CH₃⁸⁺ as an irregular cluster: a two-sided bound from Temple's inequality, with the next level bounded by Sturmians

An electron moves around these fixed nuclei, with positions (x, y, z) in bohr:
  1: charge 6 at (0, 0, 0)
  2: charge 1 at (0.25, −0.07, −0.02)
  3: charge 1 at (0.09, 0.26, −0.02)
  4: charge 1 at (0.5, 0.12, 0)
E is the ground-state energy. In atomic units, without the constant repulsion between the nuclei, H = −∇²/2 + V, where V is the sum over the nuclei of −(charge)/(distance from the nucleus). Write Δ for ∇².
A variational calculation with many Gaussians gives E ≈ −26.976 (computed). It guides the search, but the proof does not rely on it. The task is to bound E from both sides, without a basis set. Proved bounds are rounded outwards at each step, and the window comes from the printed bounds.

Let E₁ be the next level. On these states (H − E)(H − E₁) ≥ 0, as no level lies between. For a trial state with mean ⟨H⟩ < E₁ and variance σ² = ⟨H²⟩ − ⟨H⟩², that gives
  ⟨H⟩ − σ²/(E₁ − ⟨H⟩) ≤ E ≤ ⟨H⟩ (Temple's inequality).
E₁ may be replaced by a proved lower bound that is still above ⟨H⟩, but not by a variational estimate, which is too high. So first bound E₁ from below.

Let T = (k² − ∇²)/2. By the Birman–Schwinger principle, H has as many levels below −k²/2 as −kT⁻¹V has eigenvalues above k. For one nucleus of charge Z, that operator's eigenvalues are Z/n, and its eigenfunctions are the Sturmians of shell n, which are hydrogen-like orbitals that all have the exponent k. Keep the shells n ≤ N on each nucleus, and raise its other eigenvalues to Z/(N + 1). In the inner product ⟨f|T|g⟩, that gives
  −kT⁻¹V ≤ C + F,
where the number C is the sum of Z/(N + 1) over the nuclei, and F is the sum of Z(1/n − 1/(N + 1)) times the projection on each shell that is kept. F has finite rank, so its eigenvalues are those of a small matrix of the Sturmians' overlaps. These are polynomials times exponentials, such as (1 + kR) exp(−kR) for two 1s Sturmians a distance R apart. If C plus F's second largest eigenvalue on these states is at most k, then E₁ ≥ −k²/2. Here are the smallest such k, rounded up, as shells are added:
  N | size of the matrix | C | k | F's two largest eigenvalues | −k²/2, rounded down
  1 | 4 | 4.500 | 5.07 | 3.469, 0.565 | −12.9
  2 | 20 | 3.000 | 4.72 | 4.905, 1.715 | −11.2
One more step, not shown, raises the bound by less than 5% of its distance from the computed E, so it is not kept. At k = 4.72, the condition was verified in interval arithmetic, which proves E₁ ≥ −11.2.

Terms that are alike share a coefficient, and are written as sums:
  Σ is over all the nuclei
  Σ_A is over nucleus 1
  Σ_B is over nucleus 2
  Σ_D is over nucleus 4
  Σ_K is over the pair (1, 2), 0.26 apart
  Σ_L is over the pair (1, 3), 0.28 apart
  Σ_N is over the pair (2, 3), 0.37 apart
  Σ_O is over the pair (3, 4), 0.43 apart
  Σ_U is over the triple (2, 3, 4)
Inside a sum, a, b and d are the electron's distances from the first, second and third nucleus. So |∇a| = 1 and Δa = 2/a, and c = ∇a·∇b is the cosine of the angle between the directions to the two nuclei. Also r² = x² + y² + z².

Now take ψ = P, with P a combination of Slater-like functions, so that Hψ = VP − ΔP/2. The variance is the mean square of Hψ/ψ − ⟨H⟩, the deviation of the local energy. The tables of regions show where that is large, but do not steer the search. Each round scans a fixed list of functions, with exponents and constants sized from the variational calculation, skipping any that are nearly combinations of those in use. Of the candidates that do not raise ⟨H⟩ too far, it keeps the one that gives the least σ². The others shown are sampled afterwards, favouring a low σ² or ⟨H⟩ but leaving out near-ties with the one kept. These rounds are only computed, and the last state is then treated rigorously.

Using the computed E, draw an exponent at random near 0.9√(−2E), and round it. Start with equal orbitals on all the nuclei, P = Σ(exp(−6.3a)).
Then ⟨H⟩ ≈ −21.1 and σ² ≈ 370. Temple's correction is about 370/9.9 ≈ 37.

Round 1. The variance comes from these regions:
  region | probability | share of σ² | mean deviation there
  within 0.1 of nucleus 1 | 3% | 13% | −33
  within 0.1 of nucleus 2 | 4% | 20% | 26
  within 0.1 of nucleus 3 | 3% | 22% | 32
  within 0.1 of nucleus 4 | 2% | 29% | 48
  in between | 68% | 15% | −2
  over 0.3 from every nucleus | 20% | 1% | −2.3
Some of the candidates have these Laplacians:
  f = Σ_D(a exp(−20a)), Δf = Σ_D((2/a − 80 + 400a) exp(−20a)).
  f = Σ_K(exp(−6.3a)/(0.5 + b)), Δf = Σ_K((−12.6/(a(0.5 + b)) + 39.69/(0.5 + b) − 2/(b(0.5 + b)²) + 12.6c/(0.5 + b)² + 2/(0.5 + b)³) exp(−6.3a)).
  f = Σ_D(a exp(−10a)), Δf = Σ_D((2/a − 40 + 100a) exp(−10a)).
  f = Σ_A(exp(−6.3a)/(0.5 + a)), Δf = Σ_A((−12.6/(a(0.5 + a)) + 39.69/(0.5 + a) − 2/(a(0.5 + a)²) + 12.6/(0.5 + a)² + 2/(0.5 + a)³) exp(−6.3a)).
With the coefficients that minimize σ² for each of the 90 candidates, the results include:
  function | its coefficient | ⟨H⟩ | σ²
  Σ_D(a exp(−20a)) | 3.4 | −20.82 | 358
  Σ_K(exp(−6.3a)/(0.5 + b)) | 19 | −26.65 | 28.7
  Σ_D(a exp(−10a)) | 7.8 | −19.42 | 275
  Σ_A(exp(−6.3a)/(0.5 + a)) | 2.9 | −26.24 | 117
Keep Σ_K(exp(−6.3a)/(0.5 + b)). Rounded, P = Σ(exp(−6.3a)) + 20 Σ_K(exp(−6.3a)/(0.5 + b)).
Then ⟨H⟩ ≈ −26.7 and σ² ≈ 29. Temple's correction is about 29/16 ≈ 1.8.

Round 2. The variance comes from these regions:
  region | probability | share of σ² | mean deviation there
  within 0.1 of nucleus 1 | 14% | 18% | 3
  within 0.1 of nucleus 2 | 3% | 38% | 14
  within 0.1 of nucleus 3 | 1% | 2% | −6
  within 0.1 of nucleus 4 | under 0.5% | 3% | 14
  in between | 69% | 37% | −0.8
  over 0.3 from every nucleus | 13% | 2% | −1.8
Some of the candidates have these Laplacians:
  f = Σ_N((b − a) exp(−6.3b)), Δf = Σ_N((−2/a + 2/b − 12.6(b − a)/b + 12.6(c − 1) + 39.69(b − a)) exp(−6.3b)).
  f = Σ_L((a + b) exp(−3.15a − 3.15b)), Δf = Σ_L((2/a − 6.3(a + b)/a + 2/b − 6.3(a + b)/b − 12.6(1 + c) + 19.845(1 + c)(a + b)) exp(−3.15a − 3.15b)).
  f = Σ_K(exp(−6.3a − 3.15b)), Δf = Σ_K((−12.6/a − 6.3/b + 9.9225(5 + 4c)) exp(−6.3a − 3.15b)).
  f = Σ_O((a + b)² exp(−3.15a − 3.15b)), Δf = Σ_O((4(a + b)/a − 6.3(a + b)²/a + 4(a + b)/b − 6.3(a + b)²/b + 4(1 + c) − 25.2(1 + c)(a + b) + 19.845(1 + c)(a + b)²) exp(−3.15a − 3.15b)).
With the coefficients that minimize σ² for each of the 89 candidates, the results include:
  function | its coefficient | ⟨H⟩ | σ²
  Σ_N((b − a) exp(−6.3b)) | no gain (meaning under about 1%)
  Σ_A(exp(−6.3a)/(0.5 + a)) | 0.70 | −26.67 | 28.4
  Σ_L((a + b) exp(−3.15a − 3.15b)) | 22 | −26.74 | 18.5
  Σ_K(exp(−6.3a − 3.15b)) | −35 | −26.90 | 4.88
  Σ_O((a + b)² exp(−3.15a − 3.15b)) | 9.1 | −26.59 | 24.7
Keep Σ_K(exp(−6.3a − 3.15b)). Rounded, P = Σ(exp(−6.3a)) + 33 Σ_K(exp(−6.3a)/(0.5 + b)) − 35 Σ_K(exp(−6.3a − 3.15b)).
Then ⟨H⟩ ≈ −26.90 and σ² ≈ 4.9. Temple's correction is about 4.9/16 ≈ 0.31.

Round 3. The variance comes from these regions:
  region | probability | share of σ² | mean deviation there
  within 0.1 of nucleus 1 | 13% | 29% | 1.9
  within 0.1 of nucleus 2 | 2% | 4% | −1.3
  within 0.1 of nucleus 3 | 1% | 6% | −4.5
  within 0.1 of nucleus 4 | under 0.5% | 15% | 14
  in between | 67% | 40% | −0.5
  over 0.3 from every nucleus | 17% | 6% | 1.1
Some of the candidates have these Laplacians:
  f = Σ_N((b² − a²) exp(−10b)), Δf = Σ_N((20a²/b − 60b − 100a² + 40ac + 100b²) exp(−10b)).
  f = Σ_L(exp(−3.15a − 3.15b)), Δf = Σ_L((−6.3/a − 6.3/b + 19.845(1 + c)) exp(−3.15a − 3.15b)).
  f = Σ_L(exp(−5.04a − 1.26b)), Δf = Σ_L((−10.08/a − 2.52/b + 1.5876(17 + 8c)) exp(−5.04a − 1.26b)).
  f = Σ_O((a − b) exp(−6.3a)), Δf = Σ_O((2/a − 12.6(a − b)/a − 2/b + 12.6(c − 1) + 39.69(a − b)) exp(−6.3a)).
  f = Σ_N(exp(−3.15a − 3.15b)), Δf = Σ_N((−6.3/a − 6.3/b + 19.845(1 + c)) exp(−3.15a − 3.15b)).
With the coefficients that minimize σ² for each of the 88 candidates, the results include:
  function | its coefficient | ⟨H⟩ | σ²
  Σ_N((b² − a²) exp(−10b)) | no gain
  Σ_L(exp(−3.15a − 3.15b)) | 13 | −26.943 | 1.43
  Σ_L(exp(−5.04a − 1.26b)) | 18 | −26.943 | 1.25
  Σ_O((a − b) exp(−6.3a)) | −0.95 | −26.901 | 4.66
  Σ_N(exp(−3.15a − 3.15b)) | 27 | −26.944 | 1.45
Keep Σ_L(exp(−5.04a − 1.26b)). Rounded, P = Σ(exp(−6.3a)) + 42 Σ_K(exp(−6.3a)/(0.5 + b)) − 37 Σ_K(exp(−6.3a − 3.15b)) + 18 Σ_L(exp(−5.04a − 1.26b)).
Then ⟨H⟩ ≈ −26.942 and σ² ≈ 1.3. Temple's correction is about 1.3/16 ≈ 0.081.

Round 4. The variance comes from these regions:
  region | probability | share of σ² | mean deviation there
  within 0.1 of nucleus 1 | 13% | 12% | −0.1
  within 0.1 of nucleus 2 | 2% | 8% | −1.4
  within 0.1 of nucleus 3 | 2% | 2% | −1.3
  within 0.1 of nucleus 4 | under 0.5% | 7% | 4
  in between | 67% | 47% | −0.2
  over 0.3 from every nucleus | 16% | 24% | 1.2
Some of the candidates have these Laplacians:
  f = x exp(−6.3√(0.1 + r²))/(0.1 + r²), Δf = (−31.5x/((0.1 + r²)√(0.1 + r²)) − 10x/(0.1 + r²)² + 39.69r²x/(0.1 + r²)² + 31.5r²x/((0.1 + r²)²√(0.1 + r²)) + 8r²x/(0.1 + r²)³) exp(−6.3√(0.1 + r²)).
  f = Σ_K(exp(−6.3b)/(0.5 + a)), Δf = Σ_K((−12.6/(b(0.5 + a)) + 39.69/(0.5 + a) − 2/(a(0.5 + a)²) + 12.6c/(0.5 + a)² + 2/(0.5 + a)³) exp(−6.3b)).
With the coefficients that minimize σ² for each of the 87 candidates, the results include:
  function | its coefficient | ⟨H⟩ | σ²
  x exp(−6.3√(0.1 + r²))/(0.1 + r²) | 4.1 | −26.955 | 0.953
  x² exp(−6.3√(0.05 + r²))/(0.05 + r²) | 2.0 | −26.942 | 1.22
  Σ_N(exp(−3.15a − 3.15b)) | 9.9 | −26.952 | 0.791
  Σ_K(exp(−6.3b)/(0.5 + a)) | 0.30 | −26.942 | 1.22
Keep Σ_N(exp(−3.15a − 3.15b)). Rounded, P = Σ(exp(−6.3a)) + 90 Σ_K(exp(−6.3a)/(0.5 + b)) − 89 Σ_K(exp(−6.3a − 3.15b)) + 20 Σ_L(exp(−5.04a − 1.26b)) + 10 Σ_N(exp(−3.15a − 3.15b)).
Then ⟨H⟩ ≈ −26.950 and σ² ≈ 0.81. Temple's correction is about 0.81/16 ≈ 0.051.

Round 5. The variance comes from these regions:
  region | probability | share of σ² | mean deviation there
  within 0.1 of nucleus 1 | 12% | 11% | −0.6
  within 0.1 of nucleus 2 | 2% | 9% | −0.5
  within 0.1 of nucleus 3 | 1% | 2% | −0.9
  within 0.1 of nucleus 4 | under 0.5% | 1% | −2.4
  in between | 68% | 37% | −0.2
  over 0.3 from every nucleus | 17% | 40% | 1.3
Some of the candidates have these Laplacians:
  f = Σ_A(a exp(−6.3a)), Δf = Σ_A((2/a − 25.2 + 39.69a) exp(−6.3a)).
  f = Σ_A(a² exp(−6.3a)), Δf = Σ_A((6 − 37.8a + 39.69a²) exp(−6.3a)).
  f = Σ_O(ab exp(−5a − 5b)), Δf = Σ_O((2a/b + 2b/a − 10a(2 + c) − 10b(2 + c) + 2c + 50ab(1 + c)) exp(−5a − 5b)).
  f = Σ_K(ab exp(−3.15a − 3.15b)), Δf = Σ_K((2a/b + 2b/a − 6.3a(2 + c) − 6.3b(2 + c) + 2c + 19.845ab(1 + c)) exp(−3.15a − 3.15b)).
With the coefficients that minimize σ² for each of the 86 candidates, the results include:
  function | its coefficient | ⟨H⟩ | σ²
  Σ_A(a exp(−6.3a)) | −17 | −26.964 | 0.490
  Σ_A(a² exp(−6.3a)) | −36 | −26.967 | 0.445
  Σ_O(ab exp(−5a − 5b)) | −47 | −26.952 | 0.771
  Σ_K(exp(−6.3b)/(0.5 + a)) | −0.63 | −26.954 | 0.758
  Σ_K(ab exp(−3.15a − 3.15b)) | −37 | −26.963 | 0.501
Keep Σ_A(a² exp(−6.3a)). Rounded, P = Σ(exp(−6.3a)) + 95 Σ_K(exp(−6.3a)/(0.5 + b)) − 96 Σ_K(exp(−6.3a − 3.15b)) + 20 Σ_L(exp(−5.04a − 1.26b)) + 12 Σ_N(exp(−3.15a − 3.15b)) − 40 Σ_A(a² exp(−6.3a)).
Then ⟨H⟩ ≈ −26.966 and σ² ≈ 0.45. Temple's correction is about 0.45/16 ≈ 0.028.

Round 6. The variance comes from these regions:
  region | probability | share of σ² | mean deviation there
  within 0.1 of nucleus 1 | 13% | 10% | within ±0.05
  within 0.1 of nucleus 2 | 2% | 19% | −0.3
  within 0.1 of nucleus 3 | 1% | 2% | −0.3
  within 0.1 of nucleus 4 | under 0.5% | 3% | −2.9
  in between | 69% | 56% | within ±0.05
  over 0.3 from every nucleus | 15% | 10% | 0.2
Some of the candidates have these Laplacians:
  f = Σ_N(exp(−6.3a)/(0.5 + b)), Δf = Σ_N((−12.6/(a(0.5 + b)) + 39.69/(0.5 + b) − 2/(b(0.5 + b)²) + 12.6c/(0.5 + b)² + 2/(0.5 + b)³) exp(−6.3a)).
  f = Σ_K(ab exp(−10a − 10b)), Δf = Σ_K((2a/b + 2b/a − 20a(2 + c) − 20b(2 + c) + 2c + 200ab(1 + c)) exp(−10a − 10b)).
  f = Σ_B(a² exp(−6.3a)), Δf = Σ_B((6 − 37.8a + 39.69a²) exp(−6.3a)).
With the coefficients that minimize σ² for each of the 85 candidates, the results include:
  function | its coefficient | ⟨H⟩ | σ²
  Σ_U(exp(−2.1a − 2.1b − 2.1d)) | 7.4 | −26.970 | 0.366
  Σ_N(exp(−6.3a)/(0.5 + b)) | −0.46 | −26.967 | 0.432
  Σ_K(ab exp(−10a − 10b)) | 160 | −26.968 | 0.416
  x exp(−6.3√(0.1 + r²))/(0.1 + r²) | 5.1 | −26.971 | 0.284
  Σ_B(a² exp(−6.3a)) | −13 | −26.965 | 0.423
Keep x exp(−6.3√(0.1 + r²))/(0.1 + r²). Rounded, P = Σ(exp(−6.3a)) + 80 Σ_K(exp(−6.3a)/(0.5 + b)) − 84 Σ_K(exp(−6.3a − 3.15b)) + 17 Σ_L(exp(−5.04a − 1.26b)) + 9 Σ_N(exp(−3.15a − 3.15b)) − 30 Σ_A(a² exp(−6.3a)) + 5x exp(−6.3√(0.1 + r²))/(0.1 + r²).
Then ⟨H⟩ ≈ −26.972 and σ² ≈ 0.28. Temple's correction is about 0.28/16 ≈ 0.018.
One more round still finds a gain, but only six rounds were planned, so stop here.

For the last state kept, integration with interval arithmetic on boxes, with separate bounds at the nuclei and far away, gives −26.9731 ≤ ⟨H⟩ ≤ −26.9700 and σ² ≤ 0.287. Temple's correction is at most 0.287/15.7 ≤ 0.0183, which proves −26.9914 ≤ E ≤ −26.9700, a window of 0.021.